Weighted clusters for a compass-type model on the J₁–J₂ honeycomb lattice, K = (1, 0.8)

Spins 1/2 with Pauli matrices σ = (X, Y, Z) sit on the infinite J₁–J₂ honeycomb lattice. Its 2D cell has two sites (A1, A2), and A2(−1,0) is A2 shifted by (−1,0) cells. Each cell's nine bonds form two symmetry classes:
class 1, K₁ = 1: x-bonds A1–A2, A1–A2(−1,0), A1–A2(0,−1) (first neighbours, making a connected net)
class 2, K₂ = 0.8: y-bonds A1–A1(1,0), A1–A1(0,1), A1–A1(1,−1); z-bonds A2–A2(1,0), A2–A2(0,1), A2–A2(1,−1) (second neighbours, making separate nets)
H = Σ K σᵞᵢσᵞⱼ counts each bond once. Here γ is the bond's own axis. Bound the ground-state energy per site, e.

Bounds are rounded outwards (lower ones down, upper ones up). Gaps and percentages come from the printed numbers.

Let k₁, k₂ be the means of ⟨σᵞσᵞ⟩ over each class. Then e = 1.5 k₁ + 2.4 k₂. A symmetry that permutes the bonds' axes permutes X, Y and Z with them, by a rotation that includes time reversal if the permutation is odd. A site's half of its bonds splits by axis into anticommuting sums, with norms (1.5, 2.4) at A1. Their squares add, so e ≥ −√(1.5² + 2.4²) ≥ −2.8302.

Any state bounds e from above. These repeat a unit along the given cell vectors, perhaps with commuting or disjoint gates on top, so that interval arithmetic can evaluate them on the infinite lattice.
optimized unit | repeated by | e ≤
two unentangled spins | (1,0) (0,1) | −1.5 + 10⁻⁶
two spins with 9 commuting gates exp(−iθSᶻSᶻ), one a bond, in local axes | (1,0) (0,1) | −1.6245
one 16-site cluster | (3,−2) (1,2) | −1.5803
one 16-site cluster joined by four 4-site gates | (2,0) (2,−4) | −1.6055

For Anderson's cluster bound, spread one cell's total couplings, 3 for k₁ and 4.8 for k₂, over the matching terms in a cluster, to make an operator W. Averaged over its symmetry copies, ⟨W⟩ = 2e in the ground state, so e ≥ λ/2 for its lowest eigenvalue λ. The weights can be tuned, and other terms added with weights that cancel over equivalent places, since neither changes that average. These are six of 50 clusters tried with tuned weights, each the best trade-off of bound and simplicity in its size range, except IV, picked as a weaker contrast:
I, a triangle with two of its 14 neighbours: A1, A2, A1(1,0), A1(0,1), A1(1,−1)
II, A1 with five of its nine neighbours and one further site: A1, A2, A2(−1,0), A2(0,−1), A1(−1,0), A1(0,−1), A2(−1,−1)
III, A1 with seven of its nine neighbours and one further site: A1, A2, A2(−1,0), A2(0,−1), A1(−1,0), A1(0,−1), A2(−1,−1), A1(1,−1), A1(−1,1)
IV, a class-2 triangle with six of its 16 neighbours: A1, A1(1,0), A1(0,1), A2(1,0), A2(−1,0), A2(0,1), A2(0,−1), A2(1,−1), A2(−1,1)
V, a triangle with eight of its 14 neighbours: A1, A2, A1(1,0), A1(0,1), A1(1,−1), A2(0,1), A2(−1,1), A2(1,0), A2(−1,0), A1(1,1), A1(−1,1)
VI, a triangle with ten of its 14 neighbours: A1, A2, A1(1,0), A1(0,1), A1(1,−1), A2(0,−1), A2(1,−1), A2(1,0), A2(−1,0), A1(1,1), A1(−1,1), A1(0,−1), A1(2,−1)

The table has certified lower bounds on e, with the number of free weights in brackets. The gap is from a row's best bound to the best trial state's energy, relative to that energy's magnitude, 1.6245.
cluster | sites | bonds by class | equal weights | tuned weights | added pair terms | added four-site terms | gap | seconds
I | 5 | 3+5 | −2.0443 | −1.9060 (3) | −1.8243 (11) | −1.8215 (17) | 12% | 0.1
II | 7 | 7+8 | −1.8410 | −1.8023 (7) | −1.7411 (27) | −1.7299 (174) | 6.5% | 2
III | 9 | 9+12 | −1.7946 | −1.7470 (10) | −1.7067 (48) | not run | 5.1% | 2
IV | 9 | 6+9 | −2.1887 | −1.8933 (2) | −1.8286 (9) | −1.8191 (19) | 12% | 0.7
V | 11 | 11+16 | −1.7674 | −1.7144 (13) | −1.6956 (76) | not run | 4.4% | 44
VI | 13 | 13+20 | −1.7527 | −1.7020 (16) | not run | not run | 4.8% | 36
On V, tuned weights close 37% of the gap from −1.7674 and added pair terms 13%. The 7 sites of II beat the 9 of IV by 0.0892.

Number the sites of VI from 1 to 13. Each row's terms share its weight evenly.
for | terms | equal weight | mean in a ground state of that W | tuned weight
k₁ | 1–2, 2–3 | 6/13 | −0.863 | 1.38
k₁ | 1–6, 3–7 | 6/13 | −0.873 | 0.68
k₁ | 1–9, 3–8 | 6/13 | −0.879 | 0.09
k₁ | 2–4 | 3/13 | −0.769 | 0.44
k₁ | 5–6, 5–7 | 6/13 | −0.855 | 0.26
k₁ | 6–12, 7–13 | 6/13 | −0.880 | 0.15
k₁ | 8–10, 9–11 | 6/13 | −0.847 | 0
k₂ | 1–3 | 0.24 | −0.179 | 0.43
k₂ | 1–4, 3–4 | 0.48 | −0.103 | 0.65
k₂ | 1–5, 3–5 | 0.48 | −0.097 | 0.59
k₂ | 1–11, 3–10 | 0.48 | −0.169 | 0.31
k₂ | 1–12, 3–13 | 0.48 | −0.205 | 0.33
k₂ | 2–6, 2–7 | 0.48 | −0.097 | 0.97
k₂ | 2–8, 2–9 | 0.48 | −0.200 | 0.56
k₂ | 4–10, 4–11 | 0.48 | −0.401 | 0.22
k₂ | 5–12, 5–13 | 0.48 | −0.288 | 0.18
k₂ | 6–7 | 0.24 | −0.194 | 0.24
k₂ | 6–9, 7–8 | 0.48 | −0.189 | 0.32
Equal weights let k₂ be −0.401 on 4–10 but −0.097 on the equivalent 1–5. Tuning gives these two terms the weights 0.11 and 0.30, and both means become −0.161 in a mixture of the tuned W's lowest states. With these rounded weights, interval Cholesky factorization proves W ≥ −3.4043, so e ≥ −1.7022. The table's −1.7020 comes from a separate certificate, with the weights tuned to seven decimals.

The best lower bound is the table's entry for V with added pair terms, whose certificate isn't printed. So −1.6956 ≤ e ≤ −1.6245, which is 0.1245 to 0.1956 below the unentangled state's −1.5. Diagonalizing 16 sites with periods (3,−2) (1,2) gives an uncertified −1.6139, which the upper bound rules out for the infinite lattice.
uncertified mean | optimum of cluster V | best trial state | difference × coefficient in e
k₁ | −0.8807 | −0.9361 | −0.0831
k₂ | −0.1560 | −0.0918 | 0.1541
The last column adds up to 0.0710, which differs from cluster V's gap of 0.0711 owing to rounding.

Retuning cluster V, without added terms, at other values of K₂ gives these bounds, beside its uncertified means:
K₂ | e ≥ | k₁ | k₂
0.2 | −1.5147 | −0.99 | −0.05
0.4 | −1.5572 | −0.96 | −0.09
0.6 | −1.6247 | −0.93 | −0.13
1 | −1.8235 | −0.82 | −0.20
1.2 | −1.9508 | −0.75 | −0.23
1.6 | −2.2526 | −0.64 | −0.27
Used as a trial state at another K₂, the original ground state has energy e + (3k₂)(K₂ − 0.8), which can't be below that row's bound. Since e ≤ −1.6245, K₂ = 1.6 gives k₂ ≥ (−2.2526 + 1.6245)/2.4 ≥ −0.262 and K₂ = 0.2 gives k₂ ≤ (−1.5147 + 1.6245)/(−1.8) ≤ −0.061.